The best order of 7 unequal ions on a ring

7 classical particles move on a circle of radius 1: 2 of kind A (charge q = 2), 2 of kind B (charge q = 3), 2 of kind C (charge q = 4) and 1 of kind D (charge q = 9). A pair at chord distance r adds qq′/r. Find the order in the ground state, and enclose its energy E₀.

Bounds, including the cost of other orders, are rounded outwards (lower ones down, upper ones up), and the closest rival's energy down and its slack up. Percentages come from the printed bounds.

Clusters first. Each pair is best off diametrically opposite, which gives AA 1 × 2, AB 4 × 3, AC 4 × 4, AD 2 × 9, BB 1 × 4.5, BC 4 × 6, BD 2 × 13.5, CC 1 × 8, CD 2 × 18. So E₀ ≥ 147.5. The sum of a triple's three such pair energies has the minimum (certified as below) AAB 9.206 (×2), AAC 11.437 (×2), AAD 22.265 (×1), ABB 12.079 (×2), ABC 14.893 (×8), ABD 28.524 (×4), ACC 18.276 (×2), ACD 34.671 (×4), BBC 19.019 (×2), BBD 35.587 (×1), BCC 23.051 (×2), BCD 42.503 (×4), CCD 50.162 (×1). Each pair lies in 5 triples, and dividing the total by 5 gives E₀ ≥ 167.21. The 35 clusters of 4, divided by 10, give 182.86. The 21 clusters of 5, divided by 10, give 196.01.

In a fixed cyclic order a pair's angle θ stays between 0 and 2π, and with r = 2 sin(θ/2) its energy has a second derivative of at least (1/8)qq′. Under shifts δ with Σqδ = 0, the pairs' Taylor terms ½ × (1/8)qq′(δ − δ′)² add up to (27/16)Σqδ², as Σq = 27. So trial angles with net torques G (per radian) bound their whole order by E ≥ E_trial − Σ (4/27)G²/q. Take ABCBCAD at 0, 40.5, 90.1, 139.8, 189.6, 234.9, 297.7 degrees. For each later particle, a row gives the distance, the pair energy and the torque on that particle, each calculated from the angles.
A₁ | 0.692, 8.66759, 11.747 | 1.415, 5.65192, 2.821 | 1.878, 3.19457, 0.585 | 1.993, 4.01408, −0.169 | 1.775, 2.25374, −0.585 | 1.035, 17.39869, −14.393
B₂ | 0.839, 14.30438, 15.479 | 1.524, 5.90471, 2.508 | 1.928, 6.22495, 0.86 | 1.984, 3.02384, −0.191 | 1.563, 17.27402, −6.895
C₃ | 0.84, 14.27742, 15.414 | 1.526, 10.48173, 4.437 | 1.906, 4.19643, 0.666 | 1.942, 18.53503, −2.276
B₄ | 0.842, 14.25057, 15.35 | 1.476, 4.06578, 1.86 | 1.963, 13.75501, 1.343
C₅ | 0.77, 10.38689, 12.446 | 1.619, 22.23513, 8.063
A₆ | 1.042, 17.27415, 14.15
particle | G | slack
A₁ | −0.006 | 2.7×10⁻⁶
B₂ | −0.014 | 9.7×10⁻⁶
C₃ | 0.059 | 0.00013
B₄ | −0.046 | 0.00010
C₅ | −0.031 | 3.6×10⁻⁵
A₆ | 0.046 | 0.00016
D₇ | −0.008 | 1.1×10⁻⁶
The rows' pair energies sum to 41.18059 + 46.7319 + 47.49061 + 32.07136 + 32.62202 + 17.27415. The minimum for ABCBCAD is therefore in [217.37019, 217.37063].

trial for ABCBCAD | lower | upper | gap/E₀
equal spacing | 196 | 220 | 11%
equilibrium rounded to 5° | 217.01 | 217.45 | 0.20%
equilibrium rounded to 1° | 217.298 | 217.377 | 0.036%
equilibrium rounded to 0.1° | 217.37019 | 217.37063 | 0.00020%
Measured from the final upper bound, the cluster bounds leave 32%, 23%, 16% and 9.8%.

The closest rival, ABCCBAD, taken at 0, 40.5, 90.3, 145.1, 194.9, 235.4, 297.7, has the torques −0.029, 0.035, 0.057, −0.057, −0.035, 0.029, 0, so it can't go below its energy less its slack, 217.3808 − 0.0005 = 217.3803. Certifying all 48 orders (up to rotation and reflection) at their equilibria, in interval arithmetic, took 0.1 s. The table has the lowest 14 and the highest two.
rank | order | spacings, each to the nearest degree | E, at least
1 | ABCBCAD | 41, 50, 50, 50, 45, 63, 62 | 217.37058
2 | ABCCBAD | 41, 50, 55, 50, 41, 62, 62 | 217.3808
3 | ACBBCAD | 45, 50, 45, 50, 45, 63, 63 | 217.3910
4 | ABBCCAD | 40, 45, 50, 55, 46, 63, 62 | 217.4061
5 | ACACBBD | 45, 44, 44, 50, 46, 69, 63 | 217.500
6 | ABDACBC | 40, 69, 63, 45, 50, 49, 44 | 217.505
7 | ABCCABD | 41, 50, 55, 44, 40, 69, 62 | 217.511
8 | ABCACBD | 40, 49, 44, 44, 51, 70, 62 | 217.516
9 | AACCBBD | 35, 44, 55, 50, 46, 69, 62 | 217.534
10 | AACBCBD | 35, 44, 49, 50, 51, 70, 62 | 217.546
11 | ABBDACC | 39, 45, 69, 63, 45, 55, 43 | 217.569
12 | ABCADBC | 39, 49, 45, 63, 70, 51, 43 | 217.572
13 | ABCBDAC | 39, 49, 51, 70, 63, 45, 43 | 217.573
14 | ABCCADB | 39, 49, 55, 45, 63, 69, 40 | 217.575
47 | AABBCDC | 33, 38, 44, 50, 75, 75, 44 | 218.186
48 | AABCDCB | 33, 38, 50, 75, 75, 50, 38 | 218.260
The first equilibrium's energy is at most 217.37059. So 217.37058 ≤ E₀ ≤ 217.37059, and the ground state is ABCBCAD. Any inequivalent order costs at least 0.010 more, about 0.0046% of E₀.